A characteristic polynomial for the Bose–Hubbard model on a tetrahedron

The bonds ⟨ij⟩ are 1–2, 1–3, 1–4, 2–3, 2–4, 3–4. N bosons have H = −Σ t(bᵢ†bⱼ + bⱼ†bᵢ) + Σ U nᵢ(nᵢ − 1)/2. Enclose the lowest eigenvalue E₀ for
  (a) N = 3; t = 1; U = 20
  (b) N = 3; t = 2; U = 1
  (c) N = 3; t = 1; U = 4
  (d) N = 3; t = 1; U = 3

Bounds are rounded outwards (lower ones down, upper ones up). Percentages come from the rounded numbers as printed.

(a) Use the symmetric wavefunction ψ of the N positions, labelled by the sites' occupations. A hop from a site with n bosons then carries a factor n. No off-diagonal element is positive, so by Perron–Frobenius some ground state is nonnegative and has every symmetry. Up to the site permutations (1 2 3 4) and (1 2), the amplitudes (with their weights) are ψ₁ on 3000 (4), ψ₂ on 2100 (36), ψ₃ on 1110 (24). The weight w counts the configurations that share an amplitude, times N!/Π nᵢ!. H is symmetric for the squared norm Σ wψ², and ⟨H⟩ = Σ wψ(Hψ)/Σ wψ². On the amplitudes, H acts as
  (Hψ)₁ = 60ψ₁ − 9ψ₂
  (Hψ)₂ = −ψ₁ + 16ψ₂ − 4ψ₃
  (Hψ)₃ = −6ψ₂ − 3ψ₃
The sums of the principal minors, size by size, are 60 + 16 − 3 = 73; 951 − 180 − 72 = 699; −4293. So q(x) = det(x − H) = x³ − 73x² + 699x + 4293.

Expand about a whole number just below the spectrum: q(−5 + u) = u³ − 88u² + 1504u − 1152. The roots u are real because H is Hermitian, and positive because the signs alternate. With cₖ the coefficient of uᵏ, Σ 1/u = −c₁/c₀ and Σ 1/u² = (c₁² − 2c₀c₂)/c₀², and each sum exceeds the term of the lowest root. Σ 1/u = 47/36 gives E₀ ≥ −4.2341 (Newton's step), and Σ 1/u² = (1504² − 2·1152·88)/1152² gives E₀ ≥ −5 + 1152/√2059264 ≥ −4.1973. The quotient of the sums is a weighted mean of the roots, so E₀ ≤ −5 + 1504·1152/2059264 ≤ −4.1586. The trial state ψ = (0, 1, 5) has Hψ = (−9, −4, −21) and ⟨H⟩ = (−144 − 2520)/(36 + 600) = −222/53 ≤ −4.1886.

Hence −4.1973 ≤ E₀ ≤ −4.1886, a gap of 0.21% of the trial energy's depth below the best unsymmetrized configuration (at 0). Numerically (uncertified) E₀ ≈ −4.19662, so the upper bound has 92% of the slack.

(b) Now
  (Hψ)₁ = 3ψ₁ − 18ψ₂
  (Hψ)₂ = −2ψ₁ − 7ψ₂ − 8ψ₃
  (Hψ)₃ = −12ψ₂ − 6ψ₃
The minors add to 3 − 7 − 6 = −10; −57 − 18 − 54 = −129; 54. So q(x) = x³ + 10x² − 129x − 54.

Now q(−18 + u) = u³ − 44u² + 483u − 324. Σ 1/u = 161/108 gives E₀ ≥ −17.3292, and Σ 1/u² = (483² − 2·324·44)/324² gives E₀ ≥ −18 + 324/√204777 ≥ −17.2841. Their quotient gives E₀ ≤ −18 + 483·324/204777 ≤ −17.2357. The trial state ψ = (6, 7, 7) has Hψ = (−108, −117, −126) and ⟨H⟩ = (−2592 − 29484 − 21168)/(144 + 1764 + 1176) = −4437/257 ≤ −17.2645.

Hence −17.2841 ≤ E₀ ≤ −17.2645, a gap of 0.11% of the trial energy's depth below the best unsymmetrized configuration (at 0). Numerically E₀ ≈ −17.2831, so the upper bound has 95% of the slack.

(c) Now
  (Hψ)₁ = 12ψ₁ − 9ψ₂
  (Hψ)₂ = −ψ₁ − 4ψ₃
  (Hψ)₃ = −6ψ₂ − 3ψ₃
The minors add to 12 − 3 = 9; −9 − 36 − 24 = −69; −261. So q(x) = x³ − 9x² − 69x + 261 = (x − 3)(x² − 6x − 87). The lowest root is E₀ = 3 − 4√6 ≈ −6.7980.

(d) Now
  (Hψ)₁ = 9ψ₁ − 9ψ₂
  (Hψ)₂ = −ψ₁ − ψ₂ − 4ψ₃
  (Hψ)₃ = −6ψ₂ − 3ψ₃
The minors add to 9 − 1 − 3 = 5; −18 − 27 − 21 = −66; −162. So q(x) = x³ − 5x² − 66x + 162.

Now q(−8 + u) = u³ − 29u² + 206u − 142. The roots u are real because H is Hermitian, and positive because the signs alternate. With cₖ the coefficient of uᵏ, Σ 1/u = −c₁/c₀ and Σ 1/u² = (c₁² − 2c₀c₂)/c₀², and each sum exceeds the term of the lowest root. Σ 1/u = 103/71 gives E₀ ≥ −7.3107, and Σ 1/u² = (206² − 2·142·29)/142² gives E₀ ≥ −8 + 142/√34200 ≥ −7.2322. Their quotient gives E₀ ≤ −8 + 206·142/34200 ≤ −7.1446. The trial state ψ = (3, 5, 7) has Hψ = (−18, −36, −51) and ⟨H⟩ = (−216 − 6480 − 8568)/(36 + 900 + 1176) = −159/22 ≤ −7.2272.

Hence −7.2322 ≤ E₀ ≤ −7.2272, a gap of 0.069% of the trial energy's depth below the best unsymmetrized configuration (at 0). Numerically E₀ ≈ −7.22928, so the lower bound has 58% of the slack.